Magnetization steps of spins 1/2 on a pair of 7-rings joined by one bond

All 14 sites have spin s = 1/2. H = Σ J Sᵢ·Sⱼ over 15 bonds:
J = 2 on 1–2, 1–7, 1–8, 2–3, 3–4, 5–6, 6–7, 8–9, 8–14, 9–10, 10–11, 12–13, 13–14
J = 1 on 4–5, 11–12
Bound the lowest energy E(S) of each total spin. With M the total Sᶻ, which M are provably the ground state's in H − hM?

Bounds on E(S) are rounded outwards (lower ones down, upper ones up), and the largest ε is rounded up. Gaps, steps and percentages come from the printed numbers.

The polarized state has E(7) = 13×0.5 + 2×0.25 = 7. A magnon Σ uᵢS⁻ᵢ lowers this by ε if εuᵢ = Σⱼ J sⱼ(uᵢ − uⱼ). Here Σⱼ J sⱼ is 3 on {1,8}, 2 on {2,3,6,7,9,10,13,14} and 1.5 on {4,5,11,12}, which leads to ε(ε − 2)²(ε² − 4ε + 2)²(ε³ − 7ε² + 14ε − 7)(ε⁴ − 9ε³ + 24ε² − 19ε + 2) = 0. The largest ε is the top root of ε⁴ − 9ε³ + 24ε² − 19ε + 2, just under 4.8225. Magnons are bosons whose hard cores and SᶻSᶻ repulsion (J > 0) only raise the energy, so E(7 − k) ≥ 7 − 4.8225k, and ε is the saturation field.

For S = 2, split H − 2M into solvable pieces, whose minima add up to a lower bound. S(A) sums the spins on the sites A, and a ⊗ b → c gives the sizes of two spins and of their sum. M′ is a piece's own M:
  S₁·S₂ − M′ is least at 1/2 ⊗ 1/2 → 0: −0.75 − 1×0 = −0.75; likewise S₁·S₇, S₈·S₉ and S₈·S₁₄
  S₂·S₃ − M′ is least at 1/2 ⊗ 1/2 → 0: −0.75 − 1×0 = −0.75; likewise S₆·S₇, S₉·S₁₀ and S₁₃·S₁₄
  S₃·S₄ − M′ is least at 1/2 ⊗ 1/2 → 0: −0.75 − 1×0 = −0.75; likewise S₅·S₆, S₁₀·S₁₁ and S₁₂·S₁₃
  S₄·S₅ − M′ is least at 1/2 ⊗ 1/2 → 0: −0.75 − 1×0 = −0.75; likewise S₁₁·S₁₂
  S₁·S(2,7,8) is least at 1/2 ⊗ 3/2 → 1: −1.25; likewise S₈·S(1,9,14)
  S₃·S(2,4) is least at 1/2 ⊗ 1 → 1/2: −1; likewise S₆·S(5,7), S₁₀·S(9,11) and S₁₃·S(12,14)
Bonds in several pieces get their full J: 2×1 = 2 on 1–2, 1–8, 2–3, 3–4 (and bonds equivalent by symmetry). The pieces' fields total 2×1 = 2 on every site. The sum is −4×0.75 − 4×0.75 − 4×0.75 − 2×0.75 − 2×1.25 − 4×1 = −17, so at M = S, E(S) ≥ −17 + 2S.

A moment bound minimizes ⟨H⟩ requiring only ⟨O†O⟩ ≥ 0 for spin polynomials O of a given degree (at degree 3, scalars and vectors on connected sites), and that S² acts as S(S+1) in the moments used. From degree 2 it also uses two facts about a sector's lowest state: ⟨[H, Sᵢ·Sⱼ×Sₖ]⟩ = 0, and ⟨[O, [H, O]]⟩ ≥ 0 for O = Σ c Sᵢ·Sⱼ. At S = 2 the sizes are 22 (<0.1 s), 496 (0.6 s) and 726 (0.9 s) moments. Certified bounds on E(S), with the pieces retuned for each S:
S | multiplets | magnons ≥ | pieces ≥ | degree 1 ≥ | degree 2 ≥ | degree 3 ≥ | trial ≤
6 | 13 | 2.177 | 2.000 | −8.675 | 2.177 | 2.177 | 2.178
5 | 77 | −2.645 | −2.600 | −11.782 | −1.554 | −1.416 | −1.340
4 | 273 | −7.468 | −6.429 | −14.345 | −4.939 | −4.723 | −4.507
3 | 637 | −12.290 | −10.077 | −16.356 | −7.940 | −7.735 | −7.511
2 | 1001 | −17.113 | −13.000 | −17.815 | −10.378 | −10.227 | −10.130
1 | 1001 | −21.935 | −13.500 | −18.746 | −11.511 | −11.449 | −11.426
0 | 429 | −26.758 | −13.500 | −19.194 | −11.682 | −11.605 | −11.593

Relative to the spectrum's width, about 7 + 11.593 = 18.593, the worst gaps to the trial energies are 82% for magnons (at S = 0), 15% for pieces (at S = 2), 58% for degree 1 (at S = 6), 2.3% for degree 2 (at S = 4) and 1.2% for degree 3 (at S = 3).

M = S is lowest wherever its trial energy − hS is below the lower bound − hS′ of every other spin S′. That proves these steps below saturation:
  M = 0 between h = 0 and −11.449 + 11.593 = 0.144
  M = 1 between h = −11.426 + 11.605 = 0.179 and −10.227 + 11.426 = 1.199
  M = 2 between h = −10.13 + 11.449 = 1.319 and −7.735 + 10.13 = 2.395
  M = 3 between h = −7.511 + 10.227 = 2.716 and −4.723 + 7.511 = 2.788
  M = 5 between h = −1.34 + 4.723 = 3.383 and 2.177 + 1.34 = 3.517
  M = 6 between h = 2.178 + 1.416 = 3.594 and 7 − 2.178 = 4.822
The widest of these, at 6/7 of the full M, spans 25% of the saturation field. The table leaves M = 4 undecided.